Effective mass along ∇y from the ground state's density, in a rectangular lattice with plane group pm

In the infinite continuum, H = −∇² + (∇²√ρ)/√ρ has ground state √ρ, where

ρ = 1 + 0.15 C₁ + 0.1 C₂ + 0.1 C₃ − 0.3 C₄
C₁ = cos x
C₂ = cos y
C₃ = sin y
C₄ = cos x cos y

The coordinates are the phases of the reciprocal basis vectors, in which ∇² = ∂x² + 2∂y². For small k along ∇y the lowest band is φ|k|². Bound φ = m/m*, which is also a mean-field condensate's superfluid fraction at this density.

Bounds are rounded outwards (lower ones down, upper ones up). Percentages come from the printed numbers.

For periodic u, the state √ρ exp(iκ(y + u)) has energy κ²J, where J = ⟨ρ|∇(y + u)|²⟩ is a mean over the cell. The best u is exact to order κ², so φ = min J/2. Subdividing the cell proves 0.43 ≤ ρ ≤ 1.38, so φ ≥ 0.43. By Cauchy–Schwarz, any conserved current also gives a lower bound. A uniform one gives φ ≥ 1/⟨1/ρ⟩ ≥ 0.94, and straight streamlines (Leggett) the mean of each line's harmonic mean, φ ≥ 0.96. At fixed y, ρ averages to 1 + 0.1 cos y + 0.1 sin y, so the best u(y) gives the harmonic mean of that, φ ≤ 0.990.

Any u has a residual r = ∇·ρ∇(y + u), and correcting it would lower J by exactly ⟨r (−∇·ρ∇)⁻¹ r⟩. Replacing ρ there by its extremes puts the minimum between J − R/0.43 and J − R/1.38, where R = ⟨r (−∇²)⁻¹ r⟩. These eleven waves are needed, with −∇²f = tf:

wave | t | mean square
f₁ = cos y | 2 | 1/2
f₂ = sin y | 2 | 1/2
f₃ = cos x sin y | 3 | 1/4
f₄ = cos x | 1 | 1/2
f₅ = cos x cos y | 3 | 1/4
f₆ = cos 2x sin y | 6 | 1/4
f₇ = cos 2y | 8 | 1/2
f₈ = sin 2y | 8 | 1/2
f₉ = cos x cos 2y | 9 | 1/4
f₁₀ = cos x sin 2y | 9 | 1/4
f₁₁ = cos 2x sin 2y | 12 | 1/4

∇y·∇C₁ = 0, ∇y·∇C₂ = −2 f₂, ∇y·∇C₃ = 2 f₁ and ∇y·∇C₄ = −2 f₃. So u = 0 has r = 0.2 f₁ − 0.2 f₂ + 0.6 f₃ and R = 0.2²×(1/2)/2 + 0.2²×(1/2)/2 + 0.6²×(1/4)/3 ≈ 0.05000, giving 0.941 ≤ φ ≤ 0.982, which gains nothing from below. Next vary u in f₁, f₂ and f₃.

−∇·(C₁∇f₁) = 2 f₅
−∇·(C₂∇f₁) = 2 f₇
−∇·(C₃∇f₁) = 2 f₈
−∇·(C₄∇f₁) = 2 f₉
−∇·(C₁∇f₂) = 2 f₃
−∇·(C₂∇f₂) = 2 f₈
−∇·(C₃∇f₂) = −2 f₇
−∇·(C₄∇f₂) = 2 f₁₀
−∇·(C₁∇f₃) = f₂ + 2 f₆
−∇·(C₂∇f₃) = (5/2) f₁₀
−∇·(C₃∇f₃) = (1/2) f₄ − (5/2) f₉
−∇·(C₄∇f₃) = f₈ + (3/2) f₁₁

With coefficients c₁, c₂ and c₃, J = 2 − 0.2 c₁ + 0.2 c₂ − 0.3 c₃ + c₁² + c₂² + 0.15 c₂c₃ + 0.75 c₃². Near its minimum, u = 0.1 f₁ − 0.12 f₂ + 0.21 f₃ has J ≈ 1.94670 and
r = 0.0085 f₂ + 0.006 f₃ − 0.0105 f₄ − 0.03 f₅ − 0.063 f₆ − 0.044 f₇ + 0.067 f₈ + 0.1125 f₉ − 0.1245 f₁₀ + 0.0945 f₁₁.
Then R ≈ 0.001686 (its largest parts being 26% from f₁₀, 21% from f₉ and 17% from f₈), so 0.9713 ≤ φ ≤ 0.9728. The best u has the symmetry of ∇y·∇ρ, and all such waves up to a cutoff give:

symmetrized waves in u | J/2 ≤ | φ ≥ | φ ≤ | width/(1 − φ) | time
5 with t ≤ 3 | 0.9733 | 0.9714 | 0.9728 | 5.1% | 0.9 ms
13 with t ≤ 9 | 0.97250 | 0.97210 | 0.97238 | 1.0% | 0.7 ms
30 with t ≤ 24 | 0.9723039 | 0.9722959 | 0.9723014 | 0.020% | 0.9 ms
71 with t ≤ 57 | 0.97229963 | 0.97229957 | 0.97229961 | 0.00014% | 9 ms

So 1.02848956 ≤ m*/m ≤ 1.02848961. Second order in ρ − 1 gives 1 − 0.05000/2, which is provably too high, by about 9.7% of 1 − φ. Along ∇x, φ lies in [0.9798, 0.9799], so that direction is lighter.

Changing the modulation gives:

ρ | second order | certified φ
1 + 0.075 C₁ + 0.05 C₂ + 0.05 C₃ − 0.15 C₄ | 0.9938 | [0.9935, 0.9936]
1 − 0.075 C₁ − 0.05 C₂ − 0.05 C₃ + 0.15 C₄ | 0.9938 | [0.9938, 0.9939]
1 + 0.1 C₂ + 0.1 C₃ − 0.3 C₄ | 0.9750 | [0.9743, 0.9744]
1 + 0.15 C₁ + 0.1 C₃ − 0.3 C₄ | 0.9800 | [0.9794, 0.9795]
1 + 0.15 C₁ + 0.1 C₂ − 0.3 C₄ | 0.9800 | [0.9775, 0.9776]
1 + 0.15 C₁ + 0.1 C₂ + 0.1 C₃ | 0.9900 | [0.9898, 0.9899]